Intensity-dependent Rabi model: can a converged truncation be trusted?

A doublet (σz = ±1, σ₊ = σ₋† = |↑⟩⟨↓|) couples to an untruncated oscillator a. In units of a's quantum,
H = a†a + 6σz + 0.51(a√(a†a) + √(a†a)a†)(σ₊ + σ₋).
Among the states that H connects to |0,↓⟩ (no quanta), the lowest level seems to settle when a few are kept. Is that plateau the sector's ground energy?

Bounds are rounded outwards (lower ones down, upper ones up).

a√(a†a)σ₊ annihilates |0,↓⟩, and √(a†a)a†σ₊ and √(a†a)a†σ₋ alternately generate |0,↓⟩, |1,↑⟩, |2,↓⟩, |3,↑⟩, |4,↓⟩, …. In this chain d(n) = ⟨n|H|n⟩ and β(n) = ⟨n−1|H|n⟩², counting sites from 0.
|2j,↓⟩: d(2j) = 2j − 6, β(2j) = 0.2601(2j)².
|2j+1,↑⟩: d(2j+1) = (2j+1) + 6 = 2j + 7, β(2j+1) = 0.2601(2j+1)².
Thus d = −6, 7, −4, 9, −2, 11, 0, 13, … and β = 0, 0.2601, 1.0404, 2.3409, 4.1616, 6.5025, 9.3636, 12.7449, ….

Cut after sites 1, 2, 3, 4, 6 and 8, the chain gives the upper bounds −6.01997699, −6.02079809, −6.02086973, −6.02087553, −6.02087627 and −6.02087628.

Further along, a flat wave of alternating sign has about this energy:
n | (d(n) + d(n+1))/2 | β(n+1) | β(n+2) | mean d minus both √β
4 | 4.5 | 6.5025 | 9.3636 | −1.11
20 | 20.5 | 114.7041 | 125.8884 | −1.43
100 | 100.5 | 2653.2801 | 2706.0804 | −3.03
400 | 400.5 | 41824.3401 | 42033.2004 | −9.03
2000 | 2000.5 | 1041440.6601 | 1042481.8404 | −41.0

Far out, d grows as 2j and √β as 1.02j. Put the amplitudes 1, −1, … on the 100 sites from n = 2j, which have 99 links between them. The energy is (Σd − 2Σ√β)/100:
j | Σd | Σ√β ≥ | energy ≤
50 | 14950 | 7573.5 | −1.9
250 | 54950 | 27769.5 | −5.8
500 | 104950 | 53014.5 | −10.7
1000 | 204950 | 103504.5 | −20.5
5000 | 1004950 | 507424.5 | −98.9
Its leading term is (2 − 198·1.02/100)j ≈ −0.0196j, which tends to −∞. So H has no lower bound in this sector, and −6.02087628 is not a ground-state energy.

Longer cuts give −6.02087628 after site 300, −9.49 after site 500 and −19 after site 1000.